Supersymmetric fermions on a graph of seven sites and nine bonds

Spinless fermions may not occupy both ends of a bond, and the bonds are 1–2, 1–3, 2–4, 2–5, 3–5, 3–6, 4–7, 5–7, 6–7. Pᵢ projects on the states with all neighbours of i empty, and H = Σᵢ λᵢ²Pᵢ + Σ λᵢλⱼ(Pᵢc†ᵢcⱼPⱼ + h.c.), the second sum over bonds. Find the lowest eigenvalue E₀, and the particle numbers N at which it occurs, for
  (a) λ = (2, 1, 1, 2, 1, 2, 1)
  (b) λ = (2, 1, 2, 1, 1, 2, 1)
  (c) λ = (1, 2, 2, 1, 2, 1, 2)

(a) Q = Σ λᵢcᵢPᵢ has Q² = 0 and QQ† + Q†Q = H. So H ≥ 0, and Q pairs every state of positive energy with one of the other parity. Counting configurations by N gives Witten's index 1 − 7 + 12 − 5 + 1 = 2, so E₀ = 0. With kets listing the occupied sites, created in ascending order, Q|i⟩ = λᵢ|∅⟩ and
  Q|14⟩ = −2|1⟩ + 2|4⟩; Q|15⟩ = −|1⟩ + 2|5⟩; Q|16⟩ = −2|1⟩ + 2|6⟩; Q|17⟩ = −|1⟩ + 2|7⟩; Q|23⟩ = −|2⟩ + |3⟩; Q|26⟩ = −2|2⟩ + |6⟩; Q|27⟩ = −|2⟩ + |7⟩; Q|34⟩ = −2|3⟩ + |4⟩; Q|37⟩ = −|3⟩ + |7⟩; Q|45⟩ = −|4⟩ + 2|5⟩; Q|46⟩ = −2|4⟩ + 2|6⟩; Q|56⟩ = −2|5⟩ + |6⟩
  Q|145⟩ = |14⟩ − 2|15⟩ + 2|45⟩; Q|146⟩ = 2|14⟩ − 2|16⟩ + 2|46⟩; Q|156⟩ = 2|15⟩ − |16⟩ + 2|56⟩; Q|237⟩ = |23⟩ − |27⟩ + |37⟩; Q|456⟩ = 2|45⟩ − |46⟩ + 2|56⟩
  Q|1456⟩ = −2|145⟩ + |146⟩ − 2|156⟩ + 2|456⟩
On N = 1 to 4, Q has the ranks 1, 6, 4, 1, whatever the λ, as rescaling each ket by the product of its λᵢ shows. A sector has as many zero-energy states as configurations, minus the ranks of Q into it and out of it. At N = 2 the number of zero-energy states is 12 − 6 − 4 = 2, such as 6|14⟩ + 2|15⟩ + 6|16⟩ − 26|17⟩ − 13|26⟩ + 26|27⟩ − 13|34⟩ + 26|37⟩ − |45⟩ + |56⟩. On that state Q gives the coefficients −12 − 2 − 12 + 26 on |1⟩, 26 − 26 on |2⟩, 26 − 26 on |3⟩, 12 − 13 + 1 on |4⟩, 4 − 2 − 2 on |5⟩, 12 − 13 + 1 on |6⟩, −52 + 26 + 26 on |7⟩, and Q† gives 6 − 4 − 2 on |145⟩, 12 − 12 on |146⟩, 4 − 6 + 2 on |156⟩, −26 + 26 on |237⟩, −2 + 2 on |456⟩. All these sums vanish. So E₀ = 0, and it occurs only at N = 2.

(b) Now
  Q|14⟩ = −|1⟩ + 2|4⟩; Q|15⟩ = −|1⟩ + 2|5⟩; Q|16⟩ = −2|1⟩ + 2|6⟩; Q|17⟩ = −|1⟩ + 2|7⟩; Q|23⟩ = −2|2⟩ + |3⟩; Q|26⟩ = −2|2⟩ + |6⟩; Q|27⟩ = −|2⟩ + |7⟩; Q|34⟩ = −|3⟩ + 2|4⟩; Q|37⟩ = −|3⟩ + 2|7⟩; Q|45⟩ = −|4⟩ + |5⟩; Q|46⟩ = −2|4⟩ + |6⟩; Q|56⟩ = −2|5⟩ + |6⟩
  Q|145⟩ = |14⟩ − |15⟩ + 2|45⟩; Q|146⟩ = 2|14⟩ − |16⟩ + 2|46⟩; Q|156⟩ = 2|15⟩ − |16⟩ + 2|56⟩; Q|237⟩ = |23⟩ − 2|27⟩ + |37⟩; Q|456⟩ = 2|45⟩ − |46⟩ + |56⟩
  Q|1456⟩ = −2|145⟩ + |146⟩ − |156⟩ + 2|456⟩
On N = 1 to 4, Q has the ranks 1, 6, 4, 1. At N = 2 the number of zero-energy states is 12 − 6 − 4 = 2, such as −15|14⟩ − 3|15⟩ − 6|16⟩ + 30|17⟩ + 5|23⟩ − 10|27⟩ + 30|34⟩ − 25|37⟩ + 6|45⟩ + 12|46⟩. On that state Q gives the coefficients 15 + 3 + 12 − 30 on |1⟩, −10 + 10 on |2⟩, 5 − 30 + 25 on |3⟩, −30 + 60 − 6 − 24 on |4⟩, −6 + 6 on |5⟩, −12 + 12 on |6⟩, 60 − 10 − 50 on |7⟩, and Q† gives −15 + 3 + 12 on |145⟩, −30 + 6 + 24 on |146⟩, −6 + 6 on |156⟩, 5 + 20 − 25 on |237⟩, 12 − 12 on |456⟩. All these sums vanish. So E₀ = 0, and it occurs only at N = 2.

(c) Now
  Q|14⟩ = −|1⟩ + |4⟩; Q|15⟩ = −2|1⟩ + |5⟩; Q|16⟩ = −|1⟩ + |6⟩; Q|17⟩ = −2|1⟩ + |7⟩; Q|23⟩ = −2|2⟩ + 2|3⟩; Q|26⟩ = −|2⟩ + 2|6⟩; Q|27⟩ = −2|2⟩ + 2|7⟩; Q|34⟩ = −|3⟩ + 2|4⟩; Q|37⟩ = −2|3⟩ + 2|7⟩; Q|45⟩ = −2|4⟩ + |5⟩; Q|46⟩ = −|4⟩ + |6⟩; Q|56⟩ = −|5⟩ + 2|6⟩
  Q|145⟩ = 2|14⟩ − |15⟩ + |45⟩; Q|146⟩ = |14⟩ − |16⟩ + |46⟩; Q|156⟩ = |15⟩ − 2|16⟩ + |56⟩; Q|237⟩ = 2|23⟩ − 2|27⟩ + 2|37⟩; Q|456⟩ = |45⟩ − 2|46⟩ + |56⟩
  Q|1456⟩ = −|145⟩ + 2|146⟩ − |156⟩ + |456⟩
On N = 1 to 4, Q has the ranks 1, 6, 4, 1. At N = 2 the number of zero-energy states is 12 − 6 − 4 = 2, such as 12|14⟩ + 16|15⟩ + 12|16⟩ − 28|17⟩ − 14|26⟩ + 7|27⟩ − 14|34⟩ + 7|37⟩ − 8|45⟩ + 8|56⟩. On that state Q gives the coefficients −12 − 32 − 12 + 56 on |1⟩, 14 − 14 on |2⟩, 14 − 14 on |3⟩, 12 − 28 + 16 on |4⟩, 16 − 8 − 8 on |5⟩, 12 − 28 + 16 on |6⟩, −28 + 14 + 14 on |7⟩, and Q† gives 24 − 16 − 8 on |145⟩, 12 − 12 on |146⟩, 16 − 24 + 8 on |156⟩, −14 + 14 on |237⟩, −8 + 8 on |456⟩. All these sums vanish. So E₀ = 0, and it occurs only at N = 2.